Checking a proposed bound for an Ising model with Dzyaloshinskii–Moriya terms on an open chain of five sites

Each site has a spin ½ with Pauli matrices X, Y, Z, and a string is a product of these. A bound on the lowest eigenvalue E₀ is claimed by adding the numbered lines. Is the proof sound, and is the claim true?
  (a) H = −Z₁Z₂ − 2Z₂Z₃ − 2Z₃Z₄ − Z₄Z₅ + X₁Z₂ − Z₁X₂ + X₂Z₃ − Z₂X₃ + 2X₃Z₄ − 2Z₃X₄ + X₄Z₅ − Z₄X₅
    (1) −Z₁X₂ − Z₂X₃ − 2Z₂Z₃ ≥ −√6, as these anticommute
    (2) X₁Z₂ − Z₁Z₂ + X₂Z₃ ≥ −√3, as these anticommute
    (3) −2Z₃X₄ − Z₄X₅ − Z₄Z₅ ≥ −√6, as these anticommute
    (4) 2X₃Z₄ − 2Z₃Z₄ + X₄Z₅ ≥ −3, as these anticommute
    Claim: E₀ ≥ −3 − √3 − 2√6
  (b) H = Z₁Z₂ + Z₂Z₃ + Z₃Z₄ + Z₄Z₅ + 2X₁Z₂ − 2Z₁X₂ + 2X₂Z₃ − 2Z₂X₃ + 2X₃Z₄ − 2Z₃X₄ + 2X₄Z₅ − 2Z₄X₅
    (1) −2Z₁X₂ − 2Z₂X₃ + Z₂Z₃ ≥ −3, as these anticommute
    (2) 2X₁Z₂ + Z₁Z₂ + 2X₂Z₃ ≥ −3, as these anticommute
    (3) −2Z₃X₄ − 2Z₄X₅ + Z₄Z₅ ≥ −3, as these anticommute
    (4) 2X₃Z₄ + Z₃Z₄ + 2X₄Z₅ ≥ −3, as these anticommute
    Claim: E₀ ≥ −12

Proved bounds are rounded outwards (lower ones down, upper ones up). Percentages come from the rounded numbers as printed.

(a) Line by line:
(1) (−Z₁X₂ − Z₂X₃ − 2Z₂Z₃)² = 6, so the minimum is −√6.
(2) (X₁Z₂ − Z₁Z₂ + X₂Z₃)² = 3, so the minimum is −√3.
(3) (−2Z₃X₄ − Z₄X₅ − Z₄Z₅)² = 6, so the minimum is −√6.
(4) (2X₃Z₄ − 2Z₃Z₄ + X₄Z₅)² = 9, so the minimum is −3.
The left sides add up to H. So the proof is sound, and E₀ ≥ −3 − √3 − 2√6 ≥ −9.6311.

For an upper bound, start from the uniform mixture with Z₁X₂ = Z₃X₄ = 1, X₁Z₂ = X₃Z₄ = −1. With c = cos θ and s = sin θ, U = exp(iθG/2) has U†PU = cP + i·sPG if P anticommutes with G. Apply U in turn for
  G = Z₂Y₃Z₄, c₁ = 4/5, s₁ = −3/5
  G = Y₄, c₂ = 15/17, s₂ = 8/17
  G = Z₃Y₄Z₅, c₃ = 15/17, s₃ = 8/17
  G = Y₂, c₄ = 15/17, s₄ = 8/17
Only products of the fixed strings have nonzero means in the starting state, so ⟨Z₁Z₂⟩ = c₁s₄ = 32/85, ⟨Z₂Z₃⟩ = −s₁c₄ = 9/17, ⟨Z₃Z₄⟩ = s₂c₃ = 120/289, ⟨Z₄Z₅⟩ = c₂s₃ = 120/289, ⟨X₁Z₂⟩ = −c₄ = −15/17, ⟨Z₁X₂⟩ = c₁c₄ = 12/17, ⟨X₂Z₃⟩ = s₁s₄ = −24/85, ⟨Z₂X₃⟩ = ⟨Z₄X₅⟩ = 0, ⟨X₃Z₄⟩ = −c₁c₂ = −12/17, ⟨Z₃X₄⟩ = c₂c₃ = 225/289, ⟨X₄Z₅⟩ = −s₂s₃ = −64/289. This gives ⟨H⟩ = −32/85 − 2·(9/17) − 2·(120/289) − 120/289 − 15/17 − 12/17 − 24/85 + 2·(−12/17) − 2·(225/289) − 64/289 ≤ −7.7418.

Hence −9.6311 ≤ E₀ ≤ −7.7418, a gap of 24% of the trial energy's depth below the spectrum's mean (at 0). Numerically (uncertified) E₀ ≈ −8.2126, so the lower bound has 75% of the slack.

(b) Line by line:
(1) (−2Z₁X₂ − 2Z₂X₃ + Z₂Z₃)² = 9, so the minimum is −3.
(2) (2X₁Z₂ + Z₁Z₂ + 2X₂Z₃)² = 9, so the minimum is −3.
(3) (−2Z₃X₄ − 2Z₄X₅ + Z₄Z₅)² = 9, so the minimum is −3.
(4) (2X₃Z₄ + Z₃Z₄ + 2X₄Z₅)² = 9, so the minimum is −3.
The left sides add up to H. So the proof is sound, and E₀ ≥ −12.

For an upper bound, start from the uniform mixture with Z₁X₂ = Z₄X₅ = 1, X₁Z₂ = X₄Z₅ = −1. Apply U in turn for
  G = Z₃Y₄X₅, c₁ = 21/29, s₁ = −20/29
  G = X₁Y₂Z₃, c₂ = 21/29, s₂ = −20/29
  G = X₃Y₄Z₅, c₃ = 15/17, s₃ = 8/17
  G = Z₁Y₂X₃, c₄ = 15/17, s₄ = 8/17
Then ⟨Z₁Z₂⟩ = ⟨Z₂Z₃⟩ = ⟨Z₃Z₄⟩ = ⟨Z₄Z₅⟩ = 0, ⟨X₁Z₂⟩ = −c₂ = −21/29, ⟨Z₁X₂⟩ = c₄ = 15/17, ⟨X₂Z₃⟩ = s₂c₃ = −300/493, ⟨Z₂X₃⟩ = s₄ = 8/17, ⟨X₃Z₄⟩ = −s₃ = −8/17, ⟨Z₃X₄⟩ = −s₁c₄ = 300/493, ⟨X₄Z₅⟩ = −c₃ = −15/17, ⟨Z₄X₅⟩ = c₁ = 21/29. This gives ⟨H⟩ = 2·(−21/29) − 2·(15/17) + 2·(−300/493) − 2·(8/17) + 2·(−8/17) − 2·(300/493) + 2·(−15/17) − 2·(21/29) = −5296/493 ≤ −10.7423.

Hence −12 ≤ E₀ ≤ −10.7423, a gap of 12% of the trial energy's depth below the spectrum's mean (at 0). Numerically E₀ ≈ −11.2826, so the lower bound has 57% of the slack.